Young-diagram inequalities for an SU(4) strip with four sites and one square per cell

For each n ∈ ℤ, the sites aₙ, bₙ, cₙ and dₙ have four states (colours), P swaps two sites, and

H = Σₙ [3 [P(aₙ, bₙ) + P(cₙ, dₙ) + P(aₙ, cₙ) + P(cₙ, aₙ₊₁)] + 4 P(bₙ, dₙ)].

Bound the ground-state energy per cell, e, in exact rationals.

Bounds and percentage ranges are rounded outwards (lower ends down, upper ends up), but values after ≈ are rounded to the nearest. The gap and percentages come from the printed bounds.

Averaged over n, let x = ⟨P(aₙ, bₙ) + P(cₙ, dₙ)⟩/2, y = ⟨P(aₙ, cₙ)⟩, z = ⟨P(bₙ, dₙ)⟩ and u = ⟨P(cₙ, aₙ₊₁)⟩, so that e = 6x + 3y + 4z + 3u. A block here is two groups of sites, with one coupling inside each and one between them. The sum P(A) of all swaps in a group equals Σ(column − row) over the boxes of its Young diagram, which has at most four rows and is written by row lengths. The swaps across are P(A; B) = P(A ∪ B) − P(A) − P(B), and α⊗β → γ gives the diagrams of A, B and A ∪ B. A block's lowest level, averaged over its images under the lattice's symmetries, is a linear inequality on the means, and a linear program combines these.

Single bonds give x ≥ −1, y ≥ −1, z ≥ −1 and u ≥ −1, so e ≥ −6 − 3 − 4 − 3 = −16. Such blocks of three, four, five or six gain nothing in x, y, z and u alone.

Bring in the uncoupled p = ⟨P(aₙ, dₙ) + P(bₙ, cₙ)⟩/2, which must cancel in the end:
- P(a₁, b₁, d₁, a₂; c₁) is least for [211]⊗[1] → [2111], at −5 + 2 = −3, so x + y + u + p ≥ −3.
- 2P(b₁, c₁; a₁) − P(b₁, c₁) is least for [11]⊗[1] → [111], at 2(−3 + 1) − (−1) = −3, tied with [2]⊗[1] → [21], so 2x + 2y − p ≥ −3.
- 2P(b₁, c₁; d₁) − P(b₁, c₁) is least for [11]⊗[1] → [111], at 2(−3 + 1) − (−1) = −3, tied with [2]⊗[1] → [21], so 2x + 2z − p ≥ −3.
Then e = 2(x + y + u + p) + (1/2)(2x + 2y − p) + (3/2)(2x + 2z − p) + z + u ≥ −6 − 3/2 − 9/2 − 1 − 1 = −14. An optimal point is x = −2/3, y = −1, z = −1, u = −1, p = −1/3.

Bring in the uncoupled q = ⟨P(aₙ, aₙ₊₁) + P(cₙ, cₙ₊₁)⟩/2, which must cancel in the end:
- P(c₁, b₂, d₂, a₃; a₂, c₂) is least for [211]⊗[2] → [2211], at −5 + 2 − 1 = −4, tied with [22]⊗[11] → [2211], [22]⊗[2] → [222] and [31]⊗[11] → [3111], so x + u + p + q ≥ −2.
- 2P(a₁, a₂; c₁) − P(a₁, a₂) is least for [11]⊗[1] → [111], at 2(−3 + 1) − (−1) = −3, tied with [2]⊗[1] → [21], so 2y + 2u − q ≥ −3.
Then e = (3/2)(x + y + u + p) + (1/4)(2x + 2y − p) + (7/4)(2x + 2z − p) + (1/2)(x + u + p + q) + (1/2)(2y + 2u − q) + (1/2)z ≥ −9/2 − 3/4 − 21/4 − 1 − 3/2 − 1/2 = −27/2 = −13.5. An optimal point is x = −5/6, y = −1, z = −1, u = −1/2, p = −2/3, q = 0.

All two-group blocks of up to six among seven consecutive sites (ordered a₁, b₁, c₁, d₁, a₂, …), with 17 unknowns, give e ≥ −358/27 ≈ −13.2593 from 8 inequalities, a separate certificate that is not printed. The uncoupled p and q were picked with hindsight, by trying subsets of the means in this program's certificate.

From above, take products of antisymmetrized blocks. A swap is −1 inside one, and between blocks its mean is the chance of equal colours. Periods of 1, 2 and 3 cells were searched.
- Single sites, repeated every cell: give colour 1 to a₁, d₁ and colour 2 to b₁, c₁. Then x = 0, y = 0, z = 0 and u = 0, so e ≤ 0.
- Pairs, repeated every two cells: antisymmetrize a₁c₁ in colours {1, 2}, b₁d₁ in colours {3, 4}, a₂c₂ in colours {3, 4} and b₂d₂ in colours {1, 2}. Then x = 0, y = −1, z = −1 and u = 0, so e ≤ −7.
- Up to four sites, repeated every cell: antisymmetrize a₁b₁c₁d₁ in a singlet. Then x = −1, y = −1, z = −1 and u = 1/4, so e ≤ −49/4 = −12.25.

Numerically, weighted clusters of 8 sites certify e ≥ −12.904 (0.8 s for the best cluster tried), and a matrix-product state of bond dimension 32 certifies e ≤ −12.857 (6 s). The gap between the rational bounds −358/27 (from all two-group blocks) and −49/4 is 1.01, about 6.0% of the best upper bound's depth below the infinite-temperature energy of 4. By the numerical bounds, the rational lower bound's own error is 35 to 40% of that gap.

The matrix-product state has x = −0.9457, y = −0.8997, z = −0.9958, u = −0.1672, p = −0.9247 and q = 0.2895 (uncertified). Its excess over −27/2 is the sum of each inequality's slack times its multiplier:

inequality | slack | multiplier | product
x + y + u + p ≥ −3 | 0.0627 | 3/2 | 0.0941
2x + 2y − p ≥ −3 | 0.2339 | 1/4 | 0.0585
2x + 2z − p ≥ −3 | 0.0417 | 7/4 | 0.0730
x + u + p + q ≥ −2 | 0.2519 | 1/2 | 0.1260
2y + 2u − q ≥ −3 | 0.5767 | 1/2 | 0.2884
z ≥ −1 | 0.0042 | 1/2 | 0.0021

These products, from the rounded means, add up to 0.6421.